Contact forces on a line: energy bounds for AAAABC with masses 4 : 1 : 3

Particles on a continuous line, at zero total momentum, have H = Σpᵢ²/2mᵢ − Σgᵢⱼ δ(xᵢ − xⱼ), with ħ = 1, masses m_A = 4, m_B = 1 and m_C = 3, and couplings g_AA = 2, g_AB = 4, g_AC = 1 and g_BC = 0. Like particles are bosons. Bound the bottom E of the spectrum of AAAABC, and test its stability.

Bounds given as decimals are rounded outwards (lower ones down, upper ones up), and decimal values of ε down. Percentages come from the printed numbers.

Pairs. If the kinetic energy is shared out as Σaᵢⱼpᵢⱼ², with pᵢⱼ conjugate to xᵢ − xⱼ, each attractive pair contributes at least −g²/4a. With μ the reduced mass, the naive a = 1/(10μ) drops the pairs' overall motion, and Hall and Post's a = (mᵢ + mⱼ)/(2μΣm) does not. Their optimized version also mixes spectators' momenta into each pᵢⱼ (particles are numbered alphabetically). Percentages are gaps to the best upper bound, relative to its size.
The attractive pairs AA, AB and AC get a = (1/20, 1/8, 7/120) and E ≥ 6 × (−20) + 4 × (−32) + 4 × (−30/7) = −1856/7 (131%), or a = (1/10, 5/32, 49/480) and E ≥ 6 × (−10) + 4 × (−128/5) + 4 × (−120/49) ≥ −172.2 (50%). With p₁₂ = (p₁ − p₂)/2, p₁₅ = (p₁ − p₅)/2 + (33/194)(p₂ + p₃ + p₄) + (21/97)p₆ and p₁₆ = (p₁ − p₆)/2 + (39/142)(p₂ + p₃ + p₄) + (87/284)p₅, the shares can be a = (0.09587, 0.2344, 0.07118), rounded down, and E ≥ −144.9 (26%).

Orderings. Cut space into the orderings of the particles, and split each contact's g into shares y and y′ for the two orderings that meet there. In one ordering, give the particles numbers u that step up by y from left to right. Completing the squares |∂ᵢΨ + 2mᵢuᵢΨ|², with Σmu shifted to 0, absorbs those shares and leaves the energy ε = −2[Σmu² − (Σmu)²/Σm], so E ≥ min ε. One choice is y = g/2. Another is Barta's, 2mᵢuᵢ = −∂ᵢ ln ψ for ψ = exp(−Σκᵢⱼ|xᵢ − xⱼ|) with κ = μg, and then ε is ψ's local energy. Mirror images are counted together.
Here κ = 4 (AA), 16/5 (AB), 12/7 (AC) and 0 (BC).
ordering | ε for y = g/2 | 2mu from ψ | its ε
AAAABC | −592/5 | −592/35, −312/35, −32/35, 248/35, 64/5, 48/7 | −141.9
AAAACB | −328/5 | −592/35, −312/35, −32/35, 248/35, 48/7, 64/5 | −141.9
AAABAC | −10379/40 | −592/35, −312/35, −32/35, 32/5, 472/35, 48/7 | −96.9
AAABCA | −592/5 | −592/35, −312/35, −32/35, 32/5, 24/7, 592/35 | −104
AAACAB | −2651/40 | −592/35, −312/35, −32/35, 24/7, 368/35, 64/5 | −143.5
AAACBA | −92 | −592/35, −312/35, −32/35, 24/7, 32/5, 592/35 | −104
AABAAC | −10819/40 | −592/35, −312/35, 0, 192/35, 472/35, 48/7 | −80.1
AABACA | −1919/8 | −592/35, −312/35, 0, 192/35, 24/7, 592/35 | −87.2
AABCAA | −548/5 | −592/35, −312/35, 0, 0, 312/35, 592/35 | −91.4
AACAAB | −2531/40 | −592/35, −312/35, 0, 88/35, 368/35, 64/5 | −142.3
AACABA | −7019/40 | −592/35, −312/35, 0, 88/35, 32/5, 592/35 | −102.8
ABAAAC | −8531/40 | −592/35, −32/5, −88/35, 192/35, 472/35, 48/7 | −91.4
ABAACA | −7571/40 | −592/35, −32/5, −88/35, 192/35, 24/7, 592/35 | −3448/35
ACAAAB | −2819/40 | −592/35, −24/7, −192/35, 88/35, 368/35, 64/5 | −138.1
BAAAAC | −703/8 | −64/5, −368/35, −88/35, 192/35, 472/35, 48/7 | −130.9
Halving is limited by AABAAC, where u = (0, 1, 3, 5, 6, 13/2) and E ≥ −2[1535/4 − (141/2)²/20] = −10819/40 (135%). Barta's choice is limited by AAACAB, and gives E ≥ −143.5 (25%).

Best shares. Maximizing min ε, with y + y′ ≥ g at each contact, is a convex problem, whose solution is rounded here. The last column compares its multipliers with the orderings' probabilities in the best one-term trial state, each rounded so that they add up to 1.
ordering | y | ε | probability
AAAABC | 1, 1, 1, 4.42, −4.18 | −115.9 | 0.113 / 0.100
AAAACB | 1, 1, 1, 0.25, 4.18 | −116.3 | 0.075 / 0.071
AAABAC | 1, 1, 2.8, −0.42, −0.63 | −116.3 | 0.079 / 0.086
AAABCA | 1, 1, 3.16, −2.23, 1.63 | −115.9 | 0.037 / 0.038
AAACAB | 1, 1, 0.6, 0.75, 4.09 | −115.9 | 0.062 / 0.057
AAACBA | 1, 1, 0.58, 2.23, −0.09 | −115.9 | 0.033 / 0.035
AABAAC | 1, 1.21, 1.2, 1, −0.52 | −115.5 | 0.075 / 0.086
AABACA | 1, 1.46, 0.84, −0.08, 1.52 | −116.1 | 0.035 / 0.038
AABCAA | 1, 1.59, 0, 1.08, 1 | −116.2 | 0.029 / 0.031
AACAAB | 1, 0.97, 0.4, 1, 4.1 | −116.0 | 0.063 / 0.057
AACABA | 1, 1.01, 0.42, 2.41, −0.1 | −116.5 | 0.034 / 0.035
ABAAAC | −0.36, 2.79, 1, 1, −0.43 | −115.9 | 0.087 / 0.097
ABAACA | −0.18, 2.54, 1, −0.01, 1.43 | −116.1 | 0.041 / 0.042
ACAAAB | 1.35, 0.03, 1, 1, 4.18 | −115.9 | 0.076 / 0.069
BAAAAC | 4.36, 1, 1, 1, −0.35 | −116.1 | 0.161 / 0.158
So E ≥ −116.5, and with six decimals in y, E ≥ −115.96 (0.86%, 0.1 s).

Upper bounds. The state exp(−Σ c × gap between neighbours) is continuous if each rate c depends only on the two groups that the gap separates, and an ordering then has weight Π1/c, as does its mirror image.
Barta's ψ has c = 592/35 (A|AAABC), 64/5 (B|AAAAC), 48/7 (C|AAAAB), 904/35 (AA|AABC), 816/35 (AB|AAAC), 712/35 (AC|AAAB), 688/35 (BC|AAAA), 936/35 (AAA|ABC) and 904/35 (AAB|AAC), and the weighted mean of its unrounded ε gives E ≤ −113.6. Rates (18, 11, 7.9, 27, 24, 22, 19, 27, 27) give −114.70, and a sum of six such terms gives −114.97 (9.8 s).

Result. The same method bounds the fragments, whose energies are the break-up thresholds. For the whole cluster, −115.96 ≤ E ≤ −114.97. The thresholds obey E(AAAAB) ≥ −103.63, E(AAABC) ≥ −61.53, E(AAAB) + E(AC) ≥ −55.24 and E(AAAAC) ≥ −51.44, and the rest are no lower than the last, so AAAABC is stable by at least 11.